Bottom of the lowest band, from local energies, in an orthorhombic lattice with space group Pnnm

A particle in the infinite continuum has H = −∇² + V, where

V = 2.5 C₁ − 4 C₂ − 3 C₃
C₁ = cos x cos z
C₂ = cos y cos z
C₃ = sin x sin y cos z

The coordinates are the phases bᵢ·r of the cell's reciprocal basis, so ∇² = ∂x² + 1.5∂y² + 0.5∂z², with energies in units of ħ²b₁²/2m. Reciprocal vectors G = (h, j, l) have integer entries, and |G|² = h² + 1.5j² + 0.5l². Bound the least energy E₀, which is measured from V's mean.

Bounds are rounded outwards (lower ones down, upper ones up). Percentages come from the printed numbers.

Term by term V ≥ −(2.5×1 + 4×1 + 3×1) = −9.5, and subdividing the cell proves V ≥ v = −6.51. To improve on E₀ ≥ −6.51, write H = (∇ + ∇S)†·(∇ + ∇S) + ε, with S real and periodic. Here ε = V + ∇²S − |∇S|² is the local energy of exp(−S). The first term is nonnegative and annihilates exp(−S), so min ε ≤ E₀ ≤ max ε (Barta).

Build S from C₁, C₂ and C₃. Each symmetrized wave C below has −∇²C = tC, so its coefficient in ∇Cᵢ·∇Cⱼ is that in CᵢCⱼ times (tᵢ + tⱼ − t)/2.

wave | t | size at most
C₁ | 1.5 | 1
C₂ | 2 | 1
C₃ | 3 | 1
C₄ = cos 2z | 2 | 1
C₅ = cos x cos y | 2.5 | 1
C₆ = cos 2x | 4 | 1
C₇ = cos x cos y cos 2z | 4.5 | 1
C₈ = sin 2x sin y | 5.5 | 1
C₉ = cos 2x cos 2z | 6 | 1
C₁₀ = cos 2y | 6 | 1
C₁₁ = sin x sin 2y | 7 | 1
C₁₂ = sin 2x sin y cos 2z | 7.5 | 1
C₁₃ = cos 2y cos 2z | 8 | 1
C₁₄ = sin x sin 2y cos 2z | 9 | 1
C₁₅ = cos 2x cos 2y | 10 | 1
C₁₆ = cos 2x cos 2y cos 2z | 12 | 1

C₁² = 1/4 + (1/4) C₄ + (1/4) C₆ + (1/4) C₉, so |∇C₁|² = 3/8 + (1/8) C₄ − (1/8) C₆ − (3/8) C₉
C₁C₂ = (1/2) C₅ + (1/2) C₇, so ∇C₁·∇C₂ = (1/4) C₅ − (1/4) C₇
C₁C₃ = (1/4) C₈ + (1/4) C₁₂, so ∇C₁·∇C₃ = −(1/8) C₈ − (3/8) C₁₂
C₂² = 1/4 + (1/4) C₄ + (1/4) C₁₀ + (1/4) C₁₃, so |∇C₂|² = 1/2 + (1/4) C₄ − (1/4) C₁₀ − (1/2) C₁₃
C₂C₃ = (1/4) C₁₁ + (1/4) C₁₄, so ∇C₂·∇C₃ = −(1/4) C₁₁ − (1/2) C₁₄
C₃² = 1/8 + (1/8) C₄ − (1/8) C₆ − (1/8) C₉ − (1/8) C₁₀ − (1/8) C₁₃ + (1/8) C₁₅ + (1/8) C₁₆, so |∇C₃|² = 3/8 + (1/4) C₄ − (1/8) C₆ + (1/8) C₁₃ − (1/4) C₁₅ − (3/8) C₁₆

For S = s₁C₁ + s₂C₂ + s₃C₃, ε has mean −0.375 s₁² − 0.5 s₂² − 0.375 s₃², and its terms include C₁ times 2.5 − 1.5 s₁, C₂ times −4 − 2 s₂ and C₃ times −3 − 3 s₃.

The coefficients 5/3, −2 and −1 would make ∇²S cancel V. Tuned for a term-by-term estimate, S = 0.15 C₁ − 0.4 C₂ − 0.8 C₃ gives
ε = −0.3284375 + 2.275 C₁ − 3.2 C₂ − 0.6 C₃ − 0.2028125 C₄ + 0.03 C₅ + 0.0828125 C₆ − 0.03 C₇ − 0.03 C₈ + 0.0084375 C₉ + 0.04 C₁₀ + 0.16 C₁₁ − 0.09 C₁₂ + 0.32 C₁₄ + 0.16 C₁₅ + 0.24 C₁₆.
The waves add up to at most 7.470 in size, so E₀ ≥ −7.80, which is no better than v.

Tuned for the true minimum, S = 0.8 C₁ − 0.91 C₂ − 0.48 C₃ gives
ε = −0.74045 + 1.3 C₁ − 2.18 C₂ − 1.56 C₃ − 0.344625 C₄ + 0.364 C₅ + 0.1088 C₆ − 0.364 C₇ − 0.096 C₈ + 0.24 C₉ + 0.207025 C₁₀ + 0.2184 C₁₁ − 0.288 C₁₂ + 0.38525 C₁₃ + 0.4368 C₁₄ + 0.0576 C₁₅ + 0.0864 C₁₆.
At (0, π, π), ε ≈ −3.48, and subdivision proves −3.67 ≤ ε ≤ 3.5 everywhere.

Since min ε is concave in S, it can be maximized numerically, and then proved by subdivision. The listed waves join S in order of their terms' sizes in the last ε above. The shortfall is measured from the upper end of −2.9032 ≤ E₀ ≤ −2.9031, which Ritz's method and a Schur complement give in 581 fully symmetric functions (the ground state is positive, so it has that symmetry).

waves in S | rounded coefficients of C₁, C₂, C₃ | E₀ ≥ | relative shortfall | time
C₁, C₂ and C₃ | 0.80, −0.92, −0.48 | −3.67 | 26% | 0.1 s
+ C₁₃, C₁₄ | 0.81, −1.2, −0.56 | −3.47 | 20% | 0.4 s
+ C₄, C₅, C₇ | 0.92, −1.1, −0.56 | −3.25 | 12% | 2.8 s
+ C₆, C₈, C₉, C₁₀, C₁₁, C₁₂, C₁₅, C₁₆ | 1.1, −1.2, −0.66 | −3.08 | 6.1% | 0.7 s
+ 16 more from the previous row's ε | 1.2, −1.4, −0.73 | −2.977 | 2.5% | 1.2 s

The dual of the first row minimizes the energy over densities subject only to the uncertainty relation ⟨−∇²⟩ ≥ (9/16) ⟨C₁⟩²/⟨3/8 + (1/8) C₄ − (1/8) C₆ − (3/8) C₉⟩ and those for other mixtures of C₁, C₂ and C₃. These means are uncertified:

mean of | relaxed density | ground state
C₁ | −0.62 | −0.64
C₂ | 0.68 | 0.65
C₃ | 0.18 | 0.11
−∇² | 1.1 | 1.6

Second-order perturbation theory gives −2.5²×(1/4)/1.5 − 4²×(1/4)/2 − 3²×(1/8)/3 ≈ −3.417, which is provably too low, by about 18% of |E₀|.